Contact forces on a line: energy bounds for AAABC with masses 1 : 4 : 1

Particles on a continuous line, at zero total momentum, have H = Σpᵢ²/2mᵢ − Σgᵢⱼ δ(xᵢ − xⱼ), with ħ = 1, masses m_A = 1, m_B = 4 and m_C = 1, and couplings g_AA = 3, g_AB = 3, g_AC = 1 and g_BC = 1. Like particles are bosons. Bound the bottom E of the spectrum of AAABC, and test its stability.

Bounds given as decimals are rounded outwards (lower ones down, upper ones up), and decimal values of ε down. Percentages come from the printed numbers.

Pairs. If the kinetic energy is shared out as Σaᵢⱼpᵢⱼ², with pᵢⱼ conjugate to xᵢ − xⱼ, each attractive pair contributes at least −g²/4a. With μ the reduced mass, the naive a = 1/(8μ) drops the pairs' overall motion, and Hall and Post's a = (mᵢ + mⱼ)/(2μΣm) does not. Their optimized version also mixes spectators' momenta into each pᵢⱼ (particles are numbered alphabetically). Percentages are gaps to the best upper bound, relative to its size.
The attractive pairs AA, AB, AC and BC get a = (1/4, 5/32, 1/4, 5/32) and E ≥ 3 × (−9) + 3 × (−72/5) + 3 × (−1) − 8/5 = −374/5 (123%), or a = (1/4, 25/64, 1/4, 25/64) and E ≥ 3 × (−9) + 3 × (−144/25) + 3 × (−1) − 16/25 = −1198/25 (43%). With p₁₂ = (p₁ − p₂)/2, p₁₄ = (p₁ − p₄)/2 − (3/14)(p₂ + p₃) − (13/56)p₅, p₁₅ = (p₁ − p₅)/2 + (3/11)(p₂ + p₃) + (47/176)p₄ and p₄₅ = (p₄ − p₅)/2 + (2/5)(p₁ + p₂ + p₃), the shares can be a = (0.41614, 0.34708, 0.20917, 0.18107), rounded down, and E ≥ −40.64 (21%).

Orderings. Cut space into the orderings of the particles, and split each contact's g into shares y and y′ for the two orderings that meet there. In one ordering, give the particles numbers u that step up by y from left to right. Completing the squares |∂ᵢΨ + 2mᵢuᵢΨ|², with Σmu shifted to 0, absorbs those shares and leaves the energy ε = −2[Σmu² − (Σmu)²/Σm], so E ≥ min ε. One choice is y = g/2. Another is Barta's, 2mᵢuᵢ = −∂ᵢ ln ψ for ψ = exp(−Σκᵢⱼ|xᵢ − xⱼ|) with κ = μg, and then ε is ψ's local energy. Mirror images are counted together.
Here κ = 3/2 (AA), 12/5 (AB), 1/2 (AC) and 4/5 (BC).
ordering | ε for y = g/2 | 2mu from ψ | its ε
AAABC | −727/16 | −59/10, −29/10, 1/10, 32/5, 23/10 | −1469/50
AAACB | −31 | −59/10, −29/10, 1/10, 7/10, 8 | −1493/50
AABAC | −139/4 | −59/10, −29/10, 8/5, 49/10, 23/10 | −1829/50
AABCA | −91/4 | −59/10, −29/10, 8/5, 13/10, 59/10 | −2009/50
AACAB | −32 | −59/10, −29/10, −3/10, 11/10, 8 | −1513/50
AACBA | −287/16 | −59/10, −29/10, −3/10, 16/5, 59/10 | −2017/50
ABAAC | −655/16 | −59/10, −16/5, 19/10, 49/10, 23/10 | −1757/50
ABACA | −391/16 | −59/10, −16/5, 19/10, 13/10, 59/10 | −1937/50
ACAAB | −43 | −59/10, −13/10, −19/10, 11/10, 8 | −1433/50
BAAAC | −64 | −8, −11/10, 19/10, 49/10, 23/10 | −1253/50
Halving is limited by BAAAC, where u = (0, 3/2, 3, 9/2, 5) and E ≥ −2[113/2 − 14²/8] = −64 (91%). Barta's choice is limited by AACBA, and gives E ≥ −2017/50 (20%).

Best shares. Maximizing min ε, with y + y′ ≥ g at each contact, is a convex problem, whose solution is rounded here. The last column compares its multipliers with the orderings' probabilities in the best one-term trial state, each rounded so that they add up to 1.
ordering | y | ε | probability
AAABC | 1.5, 1.5, 0.98, 0.382 | −33.75 | 0.142 / 0.147
AAACB | 1.5, 1.5, 0.541, 0.618 | −33.72 | 0.042 / 0.045
AABAC | 1.5, 1.559, 2.02, −0.895 | −33.73 | 0.194 / 0.186
AABCA | 1.5, 1.514, 0.474, 1.895 | −33.72 | 0.099 / 0.088
AACAB | 1.5, 1.291, 0.459, 0.925 | −33.75 | 0.041 / 0.044
AACBA | 1.5, 1.242, 0.526, 2.075 | −33.74 | 0.076 / 0.068
ABAAC | 2.134, 1.441, 1.5, −0.995 | −33.74 | 0.174 / 0.174
ABACA | 2.116, 1.486, −0.242, 1.995 | −33.74 | 0.090 / 0.082
ACAAB | 2.074, −0.291, 1.5, 0.884 | −33.73 | 0.049 / 0.053
BAAAC | 0.866, 1.5, 1.5, −1.074 | −33.73 | 0.093 / 0.113
So E ≥ −33.75, and with six decimals in y, E ≥ −33.74 (0.51%, 0.09 s).

Upper bounds. The state exp(−Σ c × gap between neighbours) is continuous if each rate c depends only on the two groups that the gap separates, and an ordering then has weight Π1/c, as does its mirror image.
Barta's ψ has c = 59/10 (A|AABC), 8 (B|AAAC), 23/10 (C|AAAB), 44/5 (AA|ABC), 91/10 (AB|AAC), 36/5 (AC|AAB) and 87/10 (BC|AAA), and the weighted mean of its ε gives E ≤ −33.30. Rates (5.7, 8.8, 2.7, 8.8, 9.4, 7.3, 9.2) give −33.50, and a sum of six such terms gives −33.57 (6.1 s).

Result. The same method bounds the fragments, whose energies are the break-up thresholds. For the whole cluster, −33.74 ≤ E ≤ −33.57. The thresholds obey E(AAAB) ≥ −29.34, E(AABC) ≥ −15.24, E(AAB) + E(AC) ≥ −12.89 and E(AAAC) ≥ −11.16, and the rest are no lower than the last, so AAABC is stable by at least 4.2.